Stretching zero-point energy of FHI⁻

Consider the 2 bonds of FHI⁻, leaving out all other motion: 1 is F–H (0.960 Å, a = 2.59 Å⁻¹); 2 is I–H (2.386 Å, a = 1.32 Å⁻¹). With Δrᵢ a bond's extension and aᵢ its Morse parameter, let xᵢ = aᵢΔrᵢ ∈ ℝ, pᵢ = −i∂/∂xᵢ and yᵢ = 1 − exp(−xᵢ). Wilson's kinetic matrix and B3LYP/def2-TZVPPD force constants, rounded and without couplings under 0.4%, give symmetric matrices g and f. In cm⁻¹, H = p·gp + y·fy, with

p·gp = 118.2p₁² + 29.38p₂² − 114.4p₁p₂,
y·fy = 25570y₁² + 3922y₂² + 6416y₁y₂.

Bound its lowest eigenvalue E. All claims are about this model, not about experiment.

Bounds, including any figure marked "at least" or "at most", are rounded outwards (lower ones down, upper ones up); within lower bounds, ε and d·η/2 are rounded up, and the bonds' energies down, while the full N is shrunk slightly. The percentages below come from the printed numbers.

Uncoupled, each bond would be a Morse oscillator with energy √(gᵢᵢfᵢᵢ) − gᵢᵢ/4, in all 1708.948 + 332.108 = 2041.056. Since |2gᵢⱼpᵢpⱼ| ≤ ε(gᵢᵢpᵢ² + gⱼⱼpⱼ²) for ε = |gᵢⱼ|/√(gᵢᵢgⱼⱼ), and likewise for f, paying for the cross terms leaves the shares (0.029, 0.029) of the gᵢᵢ and (0.679, 0.679) of the fᵢᵢ. So E ≥ 243.09 + 47.42 = 290.51, and with one quantum in bond 2 the next level is at least 384.07.

Completing a square with any vector field F(x) gives p·gp ≥ div F − F·g⁻¹F. Take F = N(y − η) for a matrix N with diagonal d, so that div F = Σdᵢ(1 − yᵢ), and put η = f⁻¹d/2. What remains is a quadratic form, and

E ≥ tr N − d·η/2 whenever f − Nᵀg⁻¹N ⪰ 0.

For N = diag(411.7, 40.3) that matrix has the pivots 779, 16.1, and E ≥ 452 − 1.67. The choice N = √(gf) makes the matrix vanish. Its trace is half the sum of the harmonic frequencies 161.7, 3325.1, which before their rounding is at least 1743.42. It has d = (1705.46, 37.96) and η = (0.0365, −0.0250), whose unrounded values give d·η/2 ≤ 30.64. A rounded version that passes the test exactly is N = [1705.44, 88.82; −784.86, 37.96], which gives 1712.7.

From above, take the product of exp(−bᵢ(1 − mᵢ)xᵢ + bᵢyᵢ), with b = (14.71, 11.55) and means ⟨y⟩ = m = (0.0318, 0.0172). Its energy is 1008.47 (kinetic) + 1008.36 (variances) + 30.53 (m·fm). Ritz's method multiplies it by polynomials in y. Each distance below is to the best opposite bound, 1712.78 or 1714.9, relative to the anharmonic correction 30.64.

method | bound | distance | time
N diagonal | ≥ 450.33 | 4130% | 20 ms
N full (4 entries) | ≥ 1712.78 | 6.9% | 2 ms
degree 0 (1 function) | ≤ 2047.4 | 1090% | 10 ms
degree 2 (6 functions) | ≤ 1816.0 | 337% | 10 ms
degree 4 (15 functions) | ≤ 1763.9 | 167% | 10 ms
degree 6 (28 functions) | ≤ 1742.1 | 96% | 10 ms
degree 8 (45 functions) | ≤ 1728.5 | 51% | 10 ms
degree 12 (91 functions) | ≤ 1718.0 | 17% | 20 ms
degree 16 (153 functions) | ≤ 1715.7 | 9.5% | 20 ms
degree 24 (325 functions) | ≤ 1715.0 | 7.2% | 40 ms
degree 40 (861 functions) | ≤ 1714.9 | 6.9% | 80 ms

Temple's inequality cannot start, since 384.07 is 1330 below the trial energy. So 1712.78 ≤ E ≤ 1714.9 for FHI⁻, and the uncoupled value is too high by at least 320.

Relative to the diagonal, bonds 1 and 2 are coupled by −0.971 in g and 0.320 in f, and their y's have correlation −0.679 in the Ritz state. Ignoring it costs at most 1300 from below (N diagonal) and at most 340 from above (a product).

Gaps and ratios use the printed bounds unless stated. Intermediate decimals and uncertified values are each rounded from full precision. The final lower bound is that of the full N, kept to eight decimals. The rounded N that is printed proves less.